From DQG towards DQG+T1+T2, one inequality at a time: NaCCH, (4e, 6o)

The model geometry is linear, with these bond lengths in Å: Na–C1 2.22; C1–C2 1.23; C2–H 1.08. H is the Coulomb Hamiltonian of 4 electrons in the 6 natural orbitals of a ¹A₁ CASSCF/def2-SVP solution, with 10 inner orbitals (8 a₁, 1 b₁, 1 b₂) kept full. This finite model is defined by its integrals in double precision, and its lower bounds say nothing about the continuum.

Orbitals (C2v labels; main atomic weights; outer means beyond the valence shells):
1 (b₁), 2 (b₂): π(C1–C2); C2 2p 53%, C1 2p 46%
3 (b₁), 4 (b₂): π*(C1–C2); C1 2p 53%, C2 2p 47%
5 (b₁), 6 (b₂): outer π

The determinant Φ with occupations |220000⟩ lies at −237.9732 hartree. E is H's lowest singlet eigenvalue, in millihartree (mEh) from there, and −E will be called the correlation energy. Starting from the DQG lower bound, how much does each short violated inequality of type T1 or T2 buy?

Energy bounds are rounded outwards (lower ones down, upper ones up). The gaps and percentages that follow come from the printed numbers.

⟨H⟩ is linear in the one- and two-electron density matrices (the moments), so its minimum under conditions that every state obeys is a lower bound, here certified in interval arithmetic. The minimizing moments are called the optimum. With annihilators a, occupations n = a†a and their total N, ⟨B†B⟩ ≥ 0 for any linear combination B of monomials aa (D), a†a† (Q) or a†a (G). For aaa (T1) or a†aa (T2), the three-electron terms cancel in ⟨B†B + BB†⟩ ≥ 0. The moments are spin-invariant, and obey the sum rules ⟨X(N − 4)⟩ = ⟨XS_z⟩ = 0 for X = 1 or a†a.

Full CI (57 ¹A₁ functions) gives a state Ψ with the leading weights |220000⟩ 0.936, |111100⟩ 0.022, |022000⟩ 0.017, |200200⟩ 0.017, |110011⟩ 0.0033, |020020⟩ 0.0015 and occupations 1.934, 1.934, 0.059, 0.059, 0.007, 0.007. Ψ proves E ≤ −78.126 and is numerically exact, so a lower bound's gap to that is its own slack. DQG gives E ≥ −80.92, a gap of 3.6% of the correlation energy, and DQG+T1+T2 gives E ≥ −78.410 (0.36%, in 0.4 s). Each step below finds a few monomials that expose a violation in the last optimum, imposes the condition on all their combinations (a small block of its matrix), and minimizes again. Progress is given as a share of the way from DQG to DQG+T1+T2. Moments are uncertified, and those of the DQG optimum include the occupations 1.928, 1.928, 0.064, 0.064, 0.007, 0.007.

Step 1. The optimum violates T2 on orbitals 1, 2 [π(C1–C2)] and 3, 4 [π*(C1–C2)]. Take B₁ = a†₂↓a₂↑a₁↑ and B₂ = a†₃↓a₄↑a₂↑ (braces are anticommutators).
rounded mean of | Ψ | DQG
{B₁†, B₁} = n₁↑n₂↑(1−n₂↓) + (1−n₁↑)(1−n₂↑)n₂↓ = n₂↓ + n₁↑n₂↑ − n₁↑n₂↓ − n₂↑n₂↓ | 0.0080 | 0.0072
{B₂†, B₂} = n₂↑(1−n₃↓)n₄↑ + (1−n₂↑)n₃↓(1−n₄↑) | 0.0007 | 0.0002
{B₁†, B₂} = −[n₂↑ + (1−n₂↑)]a†₁↑a†₃↓a₄↑a₂↓ = −a†₁↑a†₃↓a₄↑a₂↓ | −0.0020 | −0.0024
In the last column the cross term's size exceeds the Cauchy–Schwarz limit √(0.0072×0.0002) = 0.0012. For B = B₁ + 3B₂, ⟨B†B + BB†⟩ = 0.0072 + 9×0.0002 − 6×0.0024 = −0.0054, against 0.0023 in Ψ. Then E ≥ −80.92, with no visible gain.

Step 2. The optimum violates T2 on orbitals 1, 2 [π(C1–C2)] and 3 [π*(C1–C2)]. Take B₁ = a†₂↓a₂↑a₁↑ and B₂ = a†₃↓a₃↑a₁↑.
rounded mean of | Ψ | after step 1
{B₁†, B₁} = n₁↑n₂↑(1−n₂↓) + (1−n₁↑)(1−n₂↑)n₂↓ = n₂↓ + n₁↑n₂↑ − n₁↑n₂↓ − n₂↑n₂↓ | 0.0080 | 0.0070
{B₂†, B₂} = n₁↑n₃↑(1−n₃↓) + (1−n₁↑)(1−n₃↑)n₃↓ | 0.0016 | 0.0019
{B₁†, B₂} = [n₁↑ + (1−n₁↑)]a†₂↑a†₃↓a₃↑a₂↓ = a†₂↑a†₃↓a₃↑a₂↓ | 0.0031 | 0.0042
In the last column the cross term's size exceeds the Cauchy–Schwarz limit √(0.0070×0.0019) = 0.0036. For B = B₁ − 2B₂, ⟨B†B + BB†⟩ = 0.0070 + 4×0.0019 − 4×0.0042 = −0.0022, against 0.0020 in Ψ. Then E ≥ −80.86, up by 0.06, and 2.4% of the way.

Step 3. The optimum violates T2 on orbitals 1, 2 [π(C1–C2)], 3, 4 [π*(C1–C2)] and 5, 6 [outer π]. Take B₁ = a†₃↓a₄↑a₁↑, B₂ = a†₁↓a₂↑a₁↑ and B₃ = a†₅↓a₆↑a₁↑.
rounded mean of | Ψ | after step 2
{B₁†, B₁} = n₁↑(1−n₃↓)n₄↑ + (1−n₁↑)n₃↓(1−n₄↑) = n₃↓ − n₁↑n₃↓ + n₁↑n₄↑ − n₃↓n₄↑ | 0.0332 | 0.0372
{B₂†, B₂} = n₁↑(1−n₁↓)n₂↑ + (1−n₁↑)n₁↓(1−n₂↑) | 0.0080 | 0.0074
{B₃†, B₃} = n₁↑(1−n₅↓)n₆↑ + (1−n₁↑)n₅↓(1−n₆↑) | 0.0032 | 0.0039
{B₁†, B₂} = [n₁↑ + (1−n₁↑)]a†₁↓a†₄↑a₃↓a₂↑ = a†₁↓a†₄↑a₃↓a₂↑ | −0.0147 | −0.0165
{B₁†, B₃} = [n₁↑ + (1−n₁↑)]a†₄↑a†₅↓a₆↑a₃↓ = a†₄↑a†₅↓a₆↑a₃↓ | 0.0001 | −0.0001
{B₂†, B₃} = [n₁↑ + (1−n₁↑)]a†₂↑a†₅↓a₆↑a₁↓ = a†₂↑a†₅↓a₆↑a₁↓ | 0.0021 | 0.0022
For B = B₁ + 2B₂ − B₃, the last column gives ⟨B†B + BB†⟩ = 0.0372 + 4×0.0074 + 0.0039 − 4×0.0165 + 2×0.0001 − 4×0.0022 = −0.0039, against 0.0010 in Ψ. Then E ≥ −80.61, up by 0.25, and 12% of the way.

Step 4. The optimum violates T2 on orbitals 1, 2 [π(C1–C2)] and 3, 4 [π*(C1–C2)]. Take B₁ = a†₃↓a₃↑a₂↑ and B₂ = a†₄↓a₃↑a₁↑.
rounded mean of | Ψ | after step 3
{B₁†, B₁} = n₂↑n₃↑(1−n₃↓) + (1−n₂↑)(1−n₃↑)n₃↓ = n₃↓ + n₂↑n₃↑ − n₂↑n₃↓ − n₃↑n₃↓ | 0.0143 | 0.0154
{B₂†, B₂} = n₁↑n₃↑(1−n₄↓) + (1−n₁↑)(1−n₃↑)n₄↓ | 0.0007 | 0.0001
{B₁†, B₂} = −[n₃↑ + (1−n₃↑)]a†₂↑a†₄↓a₃↓a₁↑ = −a†₂↑a†₄↓a₃↓a₁↑ | 0.0029 | 0.0033
In the last column the cross term's size exceeds the Cauchy–Schwarz limit √(0.0154×0.0001) = 0.0012. For B = B₁ − 3B₂, ⟨B†B + BB†⟩ = 0.0154 + 9×0.0001 − 6×0.0033 = −0.0035, against 0.0032 in Ψ. Then E ≥ −80.57, up by 0.04, and 14% of the way.

Step 5. The optimum violates T2 on orbitals 1, 2 [π(C1–C2)] and 3, 4 [π*(C1–C2)]. Take B₁ = a†₄↓a₃↑a₂↑ and B₂ = a†₄↓a₄↑a₁↑.
rounded mean of | Ψ | after step 4
{B₁†, B₁} = n₂↑n₃↑(1−n₄↓) + (1−n₂↑)(1−n₃↑)n₄↓ = n₄↓ + n₂↑n₃↑ − n₂↑n₄↓ − n₃↑n₄↓ | 0.0332 | 0.0367
{B₂†, B₂} = n₁↑n₄↑(1−n₄↓) + (1−n₁↑)(1−n₄↑)n₄↓ | 0.0143 | 0.0153
{B₁†, B₂} = [(1−n₄↓) + n₄↓]a†₂↑a†₃↑a₄↑a₁↑ = a†₂↑a†₃↑a₄↑a₁↑ | −0.0217 | −0.0241
In the last column the cross term's size exceeds the Cauchy–Schwarz limit √(0.0367×0.0153) = 0.0237. For B = 2B₁ + 3B₂, ⟨B†B + BB†⟩ = 4×0.0367 + 9×0.0153 − 12×0.0241 = −0.0047, against 0.0011 in Ψ. Then E ≥ −80.54, up by 0.03, and 15% of the way.

Step 6. The optimum violates T2 on orbitals 1, 2 [π(C1–C2)], 3, 4 [π*(C1–C2)] and 5, 6 [outer π]. Take B₁ = a†₄↓a₃↑a₂↑, B₂ = a†₂↓a₂↑a₁↑ and B₃ = a†₆↓a₅↑a₂↑.
rounded mean of | Ψ | after step 5
{B₁†, B₁} = n₂↑n₃↑(1−n₄↓) + (1−n₂↑)(1−n₃↑)n₄↓ = n₄↓ + n₂↑n₃↑ − n₂↑n₄↓ − n₃↑n₄↓ | 0.03316 | 0.03638
{B₂†, B₂} = n₁↑n₂↑(1−n₂↓) + (1−n₁↑)(1−n₂↑)n₂↓ | 0.00797 | 0.00800
{B₃†, B₃} = n₂↑n₅↑(1−n₆↓) + (1−n₂↑)(1−n₅↑)n₆↓ | 0.00320 | 0.00381
{B₁†, B₂} = −[n₂↑ + (1−n₂↑)]a†₂↓a†₃↑a₄↓a₁↑ = −a†₂↓a†₃↑a₄↓a₁↑ | 0.01473 | 0.01621
{B₁†, B₃} = [n₂↑ + (1−n₂↑)]a†₃↑a†₆↓a₅↑a₄↓ = a†₃↑a†₆↓a₅↑a₄↓ | 0.00008 | −0.00006
{B₂†, B₃} = −[n₂↑ + (1−n₂↑)]a†₁↑a†₆↓a₅↑a₂↓ = −a†₁↑a†₆↓a₅↑a₂↓ | −0.00206 | −0.00226
For B = B₁ − 2B₂ − B₃, the last column gives ⟨B†B + BB†⟩ = 0.03638 + 4×0.00800 + 0.00381 − 4×0.01621 + 2×0.00006 − 4×0.00226 = −0.00157, against 0.00092 in Ψ. Then E ≥ −80.48, up by 0.06, and 18% of the way.

Step 7. The optimum violates T1 on orbitals 1, 2 [π(C1–C2)], 3, 4 [π*(C1–C2)] and 5 [outer π]. Take B₁ = a₅↓a₅↑a₃↑, B₂ = a₄↓a₂↑a₁↑ and B₃ = a₃↑a₁↓a₁↑, with {B₁†, B₂} = 0.
rounded mean of | Ψ | after step 6
{B₁†, B₁} = n₃↑n₅↑n₅↓ + (1−n₃↑)(1−n₅↑)(1−n₅↓) = 1 − n₃↑ − n₅↑ − n₅↓ + n₃↑n₅↑ + n₃↑n₅↓ + n₅↑n₅↓ | 0.9656 | 0.9634
{B₂†, B₂} = n₁↑n₂↑n₄↓ + (1−n₁↑)(1−n₂↑)(1−n₄↓) | 0.0074 | 0.0083
{B₃†, B₃} = n₁↑n₁↓n₃↑ + (1−n₁↑)(1−n₁↓)(1−n₃↑) | 0.0023 | 0.0020
{B₁†, B₃} = [n₃↑ + (1−n₃↑)]a†₅↑a†₅↓a₁↓a₁↑ = a†₅↑a†₅↓a₁↓a₁↑ | −0.0385 | −0.0428
{B₂†, B₃} = [n₁↑ + (1−n₁↑)]a†₂↑a†₄↓a₃↑a₁↓ = a†₂↑a†₄↓a₃↑a₁↓ | 0.0020 | 0.0023
For B = B₁ − 4B₂ + 17B₃, the last column gives ⟨B†B + BB†⟩ = 0.9634 + 16×0.0083 + 289×0.0020 − 34×0.0428 − 136×0.0023 = −0.0938, against 0.1677 in Ψ. Then E ≥ −80.48, with no visible gain.

Step 8. The optimum violates T2 on orbitals 1, 2 [π(C1–C2)] and 3, 4 [π*(C1–C2)]. Take B₁ = a†₃↓a₄↑a₁↑ and B₂ = a†₄↓a₄↑a₂↑.
rounded mean of | Ψ | after step 7
{B₁†, B₁} = n₁↑(1−n₃↓)n₄↑ + (1−n₁↑)n₃↓(1−n₄↑) = n₃↓ − n₁↑n₃↓ + n₁↑n₄↑ − n₃↓n₄↑ | 0.03316 | 0.03602
{B₂†, B₂} = n₂↑n₄↑(1−n₄↓) + (1−n₂↑)(1−n₄↑)n₄↓ | 0.00156 | 0.00149
{B₁†, B₂} = −[n₄↑ + (1−n₄↑)]a†₁↑a†₄↓a₃↓a₂↑ = −a†₁↑a†₄↓a₃↓a₂↑ | 0.00695 | 0.00785
In the last column the cross term's size exceeds the Cauchy–Schwarz limit √(0.03602×0.00149) = 0.00733. For B = B₁ − 4B₂, ⟨B†B + BB†⟩ = 0.03602 + 16×0.00149 − 8×0.00785 = −0.00294, against 0.00252 in Ψ. Then E ≥ −80.45, up by 0.03, and 19% of the way.

Some later steps, taken in the same way:
step | type | the block's lowest eigenvalue | E ≥ | of the way | gap over −E
10 | T2 | −0.00027 | −80.39 | 21% | 2.9%
15 | T2 | −0.00014 | −80.32 | 24% | 2.8%
20 | T2 | −0.000095 | −80.30 | 25% | 2.8%
30 | T2 | −0.000047 | −80.27 | 26% | 2.7%
40 | T2 | −0.000040 | −80.23 | 27% | 2.7%

At step 10, withdrawing the block of step 1, 2, 3, 4, 5, 6, 7 or 8 would cost under 0.01, 0.01, 0.08, under 0.01, under 0.01, 0.10, under 0.01 or 0.01 mEh. After step 40, the whole matrices still have an eigenvalue of −0.00069 in T1 and −0.0021 in T2.